Local energies of the spin-½ Ising–Heisenberg bond-alternating chain with a staggered field along z

Each cell n ∈ ℤ has spins aₙ and bₙ of length ½ (ħ = 1), and

H = Σₙ [aₙ·bₙ + 0.5 (bᶻₙaᶻₙ₊₁ + aᶻₙ) − 0.5 bᶻₙ].

Bound the ground-state energy per cell, e, by Barta's inequality with Jastrow functions.

Bounds are rounded outwards (lower ones down, upper ones and ⟨H⟩ up), but a fraction's decimal after ≈ is rounded to the nearest. Gaps come from the printed bounds.

Turning every aₙ by π about z leaves no positive off-diagonal element. The ground state is then nonnegative, so for any ψ > 0, e is an average of the local energy Hψ/ψ per cell over configurations, and at least its minimum. A pattern lists the sites in the order a₁, b₁, a₂, … and repeats.

For ψ = 1 the local energy is 0.375 on ↑↑, −0.375 on ↑↓, −1.375 on ↓↑, 0 on ↑↑↑↓, −19/24 on ↑↑↓↑↓↑ and −0.875 on ↑↓↓↑↓↑, and a search of all patterns finds nothing lower than −1.375.

For ψ = Πₙ u^(bᶻₙ), lowering aᶻₙ and raising bᶻₙ multiplies ψ by u.

pattern | local energy | at u = 7/3
↑↑ | 0.375 | 0.3750
↑↓ | 0.125 − 0.5u | −1.0417
↓↑ | −0.875 − 0.5u⁻¹ | −1.0893
↑↑↑↓ | 0.25 − 0.25u | −0.3333
↑↓↓↑↓↑ | −0.375 − (1/3)u⁻¹ − (1/6)u | −0.9067

Each piece of the local energy depends on at most two consecutive spins, so a configuration is a path through overlapping words, and the lowest is a cycle. The table shows a few, including the lowest from a search of them all, the pattern ↓↑, so e ≥ −61/56 ≈ −1.0893.

For ψ = Πₙ u^(bᶻₙ) v^(2 bᶻₙaᶻₙ₊₁), lowering aᶻₙ and raising bᶻₙ multiplies ψ by u v^(−2bᶻₙ₋₁ + 2aᶻₙ₊₁).

pattern | local energy | at u = 8/3, v = 11/12
↑↑ | 0.375 | 0.3750
↑↓ | 0.125 − 0.5uv² | −0.9954
↓↑ | −0.875 − 0.5u⁻¹v² | −1.0326
↑↑↑↓ | 0.25 − 0.25u | −0.4167
↑↓↓↑ | −0.125 − 0.25(u⁻¹v⁻² + uv⁻²) | −1.0300
↑↓↓↑↓↑ | −0.375 − (1/3)u⁻¹ − (1/6)uv⁻² | −1.0289

With words of four spins, the search finds no cycle below the pattern ↓↑, so e ≥ −793/768 ≈ −1.0326.

A matrix-product state of bond dimension 4 gives e ≤ −1.030830. Each row below optimizes one factor for every product of z components of its type, but for the conserved total, whose factor affects only ⟨H⟩ and is tuned for that. Distances count places in the order above. The factors printed above were simplified, so a row of the same type can do better. A gap is the distance to −1.030830 as a fraction of |e| ≈ 1.030830.

products | factors | e ≥ | gap | some lowest patterns | ⟨H⟩ in ψ | time without ⟨H⟩
one site | 1 | −1.083 | 5.1% | ↑↓, ↓↑ | −0.478 | 0.01 s
pairs, distance ≤ 1 | 3 | −1.03155 | 0.070% | ↑↓, ↓↑, ↑↓↓↑ | −0.530 | 0.01 s
pairs, distance ≤ 2 | 5 | −1.03155 | 0.070% | ↑↓, ↓↑, ↑↓↓↑ | −0.528 | 0.01 s
pairs, distance ≤ 3 | 7 | −1.03116 | 0.032% | ↑↓, ↓↑, ↑↓↓↑↓↑ | −0.528 | 0.01 s
pairs, distance ≤ 4 | 9 | −1.03116 | 0.032% | ↑↓, ↓↑, ↑↓↓↑↓↑ | −0.528 | 0.01 s
pairs, distance ≤ 5 | 11 | −1.03112 | 0.028% | ↑↓, ↓↑, ↑↓↑↓↓↑↓↑ | −0.528 | 0.07 s
pairs, distance ≤ 6 | 13 | −1.03112 | 0.028% | ↑↓, ↓↑, ↑↓↑↓↓↑↓↑ | not computed | 0.3 s
degree ≤ 4, distance ≤ 2 | 7 | −1.03155 | 0.070% | ↑↓, ↓↑, ↑↓↓↑ | −0.457 | 0.01 s
degree ≤ 4, distance ≤ 3 | 15 | −1.030852 | 0.0021% | ↑↓, ↓↑, ↑↓↑↓↓↑ | −0.462 | 0.03 s

So local energies and that state give −1.030852 ≤ e ≤ −1.030830. The lower bound comes from the optimized factors of the row “degree ≤ 4, distance ≤ 3”, by a separate certificate that is not printed. For comparison, locally translation-invariant density matrices on eight spins give e ≥ −1.030832 (0.2 s). Altogether, with those density matrices, −1.030832 ≤ e ≤ −1.030830.